Bounds on the addition energy of a pentagonal antiprism in the Hubbard model

The 10 sites have one orbital each, and the 20 bonds are 1–2–…–10, 1–3, 1–9, 1–10, 2–4, 2–10, 3–5, 4–6, 5–7, 6–8, 7–9 and 8–10. The Hamiltonian is H = −t Σ hᵢⱼ + U Σ nᵢ↑nᵢ↓, where hᵢⱼ = Σσ (c†ᵢσ cⱼσ + h.c.) hops along a bond. Here t = −1 and U = 6, so energies are in units of |t|.

E(N) is the lowest energy of this finite lattice model with N electrons and any spin. We bound Δ = E(13) + E(11) − 2E(12).

Bounds are rounded outwards (lower ones down, upper ones up). Differences and percentages come from the printed numbers.

The one-electron levels are −2.236 (twice), −1 (four times), 0, 2.236 (twice) and 4, so 12 free electrons close a shell below a gap of 1.000.

energy | N = 11 | N = 12 | N = 13 | second difference
free electrons | −15.944 | −16.944 | −16.944 | 1.000
least interaction energy | 6 | 12 | 18 | 0
best determinant found (upper bounds) | −0.710 | 3.273 | 7.921 | 0.665
Lanczos vector (upper bounds) | −2.334 | 1.156 | 5.752 | 1.106

The Lanczos vectors have spins 1/2, 0 and 1/2. To prove Δ > 0, lower bounds on E(11) and E(13) must add up to more than 2×(1.156) = 2.312. For each N we minimize ⟨H⟩ over moments for which ⟨A†B⟩ is a positive semidefinite matrix and ⟨A†(Σnᵢ − N)⟩ = 0, averaging over the 20 permutations of the sites that preserve H, and verify the dual solution in interval arithmetic. For N = 11 and 13 every multiplet has a member with total Sᶻ = ½, so that is fixed too. Rung 0 draws A and B from 1, cᵢσ, nᵢ, nᵢ↑nᵢ↓, cᵢ↑cᵢ↓ and the spins Sᵢ, and each later rung adds a family, all together with adjoints, spin-rotated images and i ↔ j.

rung | added | most moments | seconds | E(11) ≥ | E(12) ≥ | E(13) ≥ | Δ ≥ | Δ ≤
0 | – | 53 | 0.2 | −9.945 | −4.945 | 1.055 | −11.202 | 13.308
1 | nᵢ↓cᵢ↑ on the 10 sites | 73 | 0.2 | −4.653 | −0.294 | 4.768 | −2.197 | 4.006
2 | Sᶻᵢcⱼ↑ + S⁻ᵢcⱼ↓ on the 20 bonds | 231 | 0.6 | −3.327 | 0.598 | 5.282 | −0.357 | 2.222
3 | Sᶻᵢcₖ↑ + S⁻ᵢcₖ↓ on the 20 pairs i, k two bonds apart | 521 | 3.1 | −3.048 | 0.795 | 5.426 | 0.066 | 1.828
4 | nᵢcⱼ↑ on the 20 bonds | 865 | 16 | −2.990 | 0.860 | 5.478 | 0.176 | 1.698
5 | S⁺ᵢcⱼ↓ on the 20 bonds | 1281 | 46 | −2.975 | 0.860 | 5.516 | 0.229 | 1.698
6 | three-site density matrices, ρ ⪰ 0 on the 40 connected triples | 1478 | 52 | −2.974 | 0.861 | 5.520 | 0.234 | 1.696
7 | c†ᵢσ cⱼσ′ and cᵢσ cⱼσ′ on the 20 bonds | 1645 | 64 | −2.968 | 0.862 | 5.521 | 0.241 | 1.694

Rung 3 is the first to prove Δ > 0. By the last, 12 electrons are favoured over both 11 and 13 for every chemical potential between 1.156 + 2.968 = 4.124 and 5.521 − 1.156 = 4.365. The last brackets on the three energies are 0.634, 0.294 and 0.231 wide, which makes that on Δ 1.453 wide, or 131% of the trial states' |Δ|.

Rung 7 gives these bounds when it is told less about the sector.

rung 7 with | E(11) ≥ | E(12) ≥ | E(13) ≥ | Δ ≥ | Δ ≤
no condition on Sᶻ | −3.036 | 0.862 | 5.445 | 0.097 | 1.694
only ⟨Σnᵢ⟩ = N | −3.036 | 0.862 | 5.445 | 0.097 | 1.694

These are some of the last rung's uncertified moments, with the symmetry-averaged trial states' in brackets.

moment | N = 11 | N = 12 | N = 13
⟨n₁⟩ | 1.100 (1.100) | 1.200 (1.200) | 1.300 (1.300)
Σ⟨nᵢ↑nᵢ↓⟩ | 1.624 (1.667) | 2.526 (2.562) | 3.411 (3.450)

Around other electron numbers, rung 7 gives:

N | E(N) ≥ | E(N) ≤ | Δ ≥ | trial Δ | Δ ≤
8 | −9.582 | −8.824 | – | – | –
9 | −8.473 | −7.771 | −0.478 | 1.040 | 2.444
10 | −6.438 | −5.678 | −0.085 | 1.251 | 2.771
11 | −2.968 | −2.334 | −0.908 | 0.146 | 1.414
12 | 0.862 | 1.156 | 0.241 | 1.106 | 1.694
13 | 5.521 | 5.752 | −0.233 | 0.128 | 0.590
14 | 10.409 | 10.476 | 1.968 | 2.321 | 2.455
15 | 17.399 | 17.521 | −0.096 | 0.107 | 0.351
16 | 24.537 | 24.673 | – | – | –